Lehmann's bounds on three ¹A₁ levels of CH₂⁶⁺ (isosceles triangle with apex angle 120°, R = 0.6 bohr)

Two electrons move in the continuum around fixed nuclei: H(1) and H(2) are each a distance R from C, at an angle of 120°, where R = 0.6. In atomic units Ĥ = h₁ + h₂ + 1/r₁₂, with h = −∇²/2 − 1/r_H(1) − 6/r_C − 1/r_H(2). Energies omit the nuclear repulsion, 2·6/0.6 + 1/1.039 ≈ 20.962. The point group is C2v, with H(1) at (0, 0.52, −0.23), C at (0, 0, 0.07) and H(2) at (0, −0.52, −0.23). In the sector ¹A₁ (totally symmetric), the levels are E₀ ≤ E₁ ≤ …, with each multiplet counted once. Enclose the lowest few together.

Energy bounds are rounded outwards (lower ones and ρ down, upper ones up), and certified gaps are rounded up. Heights above E₀ and their percentages come from the printed bounds.

The states of h below −1.63 are counted by the eigenvalues above 1 of its Birman–Schwinger kernel. Expanding that in 1950 Sturmians, with a bound on the rest, shows that eigenvalue number 31 is at most 0.896, so there are only 30: 13×a₁ + 7×b₂ + 7×b₁ + 3×a₂. Gaussian orbitals |i⟩ approximate those, and 3×b₁ + 6×a₁ + 3×b₂ + a₂ more allow for correlation. Bounds on their residuals prove h ≥ Σ eᵢ|i⟩⟨i| − 1.63(1 − P), where P projects on all 43. These are the main ones used below, with their radius about the centre of charge, their mean inverse distance from each kind of centre (which shows where they sit) and their e:

orbital | √⟨r²⟩ | ⟨1/r_H(1)⟩ | ⟨1/r_C⟩ | e
1a₁ | 0.295 | 1.68 | 6.00 | −21.343
2a₁ | 0.785 | 1.62 | 1.81 | −7.500
3a₁ | 0.95 | 1.04 | 1.67 | −6.478
4a₁ | 1.4 | 0.99 | 0.90 | −3.692
5a₁ | 1.5 | 0.79 | 0.86 | −3.438
6a₁ | 1.7 | 0.75 | 0.83 | −3.376
7a₁ | 2.0 | 0.58 | 0.79 | −3.087

Without repulsion a configuration has its bare energy, the sum of its e. A state with an electron outside P is only known to lie above −21.343 − 1.63 = −22.973, a ceiling on every bound from these orbitals. Bazley's projection restores part of the repulsion: by Cauchy–Schwarz, 1/r₁₂ is at least the operator that is (Q r₁₂ Q)⁻¹ on a set Q of configurations and 0 elsewhere, so that replacement lowers every level.

Alone in Q, a configuration is lifted by 1/⟨r₁₂⟩, which is less than its true ⟨1/r₁₂⟩, while the others stay at their bare energies. The lowest few are:

sector | configuration | bare | ⟨r₁₂⟩ | bare + 1/⟨r₁₂⟩ | ⟨1/r₁₂⟩
¹A₁ | (1a₁)² | −21.343 − 21.343 = −42.686 | 0.3638 | −39.94 | 3.75
¹A₁ | 1a₁ 2a₁ | −21.343 − 7.500 = −28.843 | 0.7732 | −27.55 | 1.79
¹A₁ | 1a₁ 3a₁ | −21.343 − 6.478 = −27.821 | 0.8715 | −26.67 | 1.61
¹A₁ | 1a₁ 4a₁ | −21.343 − 3.692 = −25.035 | 1.326 | −24.28 | 0.906
¹A₁ | 1a₁ 5a₁ | −21.343 − 3.438 = −24.781 | 1.467 | −24.10 | 0.857
¹A₁ | 1a₁ 6a₁ | −21.343 − 3.376 = −24.719 | 1.639 | −24.11 | 0.816
¹A₁ | 1a₁ 7a₁ | −21.343 − 3.087 = −24.430 | 1.877 | −23.90 | 0.763

That projection supplies a ρ ≤ Eₙ. Take the lowest n Ritz functions ψ of K correlated Gaussians, with upper bounds λ and residuals r = (Ĥ − λ)ψ. If their matrix of (Ĥ − x)(Ĥ − ρ) has k negative eigenvalues, then at least k levels lie between x and ρ, so Eₙ₋ₖ > x. That is Lehmann's bound. Even with half its kinetic energy, h is certified to stay above −41. So with T the electrons' kinetic energy and any s > 0, Ĥ + c ≥ (T + s)/2 for c = 82 + s/2. Dividing the product by Ĥ + c gives a weighted bound, in which (ρ + c)μ takes the place of ‖r‖² when x is near λ, for a certified μ ≥ 2⟨r|(T + s)⁻¹|r⟩. For comparison, "one by one" estimates the gap from applying that to single functions from the top down, each taking as its ρ the better of the result for the level above and Bazley's bound on it.

¹A₁ has 19·20/2 (a₁⊗a₁) + 10·11/2 (b₂⊗b₂) + 10·11/2 (b₁⊗b₁) + 4·5/2 (a₂⊗a₂) = 310 configurations. With Q made from the lowest orbitals:

orbitals | size of Q | E₀ ≥ | E₁ ≥ | E₂ ≥ | E₃ ≥
1 | 1 | −39.938 | −28.843 | −27.821 | −25.035
2 | 2 | −39.931 | −28.843 | −27.821 | −25.035
3 | 4 | −39.876 | −27.821 | −27.509 | −25.035
4 | 5 | −39.871 | −27.821 | −27.507 | −25.035
6 | 12 | −39.817 | −27.501 | −26.617 | −24.781
9 | 20 | −39.814 | −27.483 | −26.614 | −24.719
13 | 34 | −39.800 | −27.447 | −26.612 | −24.430
30 | 153 | −39.772 | −27.428 | −26.545 | −24.249
36 | 223 | −39.671 | −27.348 | −26.469 | −24.209
43 | 310 | −39.334 | −27.236 | −26.372 | −24.200

Take n = 3, ρ = −24.2, s = 20 and c = 92. In brackets is each Ritz value's gap to its weighted lower bound, with both rounded outwards:

K | λ₀ | λ₁ | λ₂ | seconds
12 | −39.001 (0.840) | −26.862 (10.847) | −26.103 (10.016) | 0.9
24 | −39.062 (0.219) | −27.118 (2.189) | −26.282 (2.188) | 2.0
48 | −39.078 (0.027) | −27.160 (0.318) | −26.317 (0.353) | 5.0
96 | −39.0803 (0.0032) | −27.165 (0.033) | −26.321 (0.044) | 15
192 | −39.08056 (0.00045) | −27.1662 (0.0040) | −26.3221 (0.0052) | 51
384 | −39.080595 (0.000046) | −27.16631 (0.00063) | −26.32223 (0.00086) | 190

At K = 384, the certified gaps compare with the estimates from the matrix's diagonal alone:

level | ‖r‖²/(ρ − λ) | unweighted gap | μ(ρ + c)/(ρ − λ) | weighted gap | one by one
E₀ | 5.92/14.880595 ≈ 0.40 | 0.41 | 9.69×10⁻⁶·67.8/14.880595 ≈ 4.4×10⁻⁵ | 0.000046 | 5.3×10⁻⁵
E₁ | 5.50/2.96631 ≈ 1.9 | 1.9 | 2.74×10⁻⁵·67.8/2.96631 ≈ 0.00063 | 0.00063 | 0.0021
E₂ | 5.60/2.12223 ≈ 2.6 | 2.7 | 2.63×10⁻⁵·67.8/2.12223 ≈ 0.00084 | 0.00086 | 0.00084

level | leading configurations (uncertified) | best enclosure | height above E₀
E₀ | (1a₁)² 99% | [−39.080641, −39.080595] | —
E₁ | 1a₁ 2a₁ 97% | [−27.16694, −27.16631] | [11.913655, 11.914331] (±0.0028%)
E₂ | 1a₁ 3a₁ 96% | [−26.32309, −26.32223] | [12.757505, 12.758411] (±0.0036%)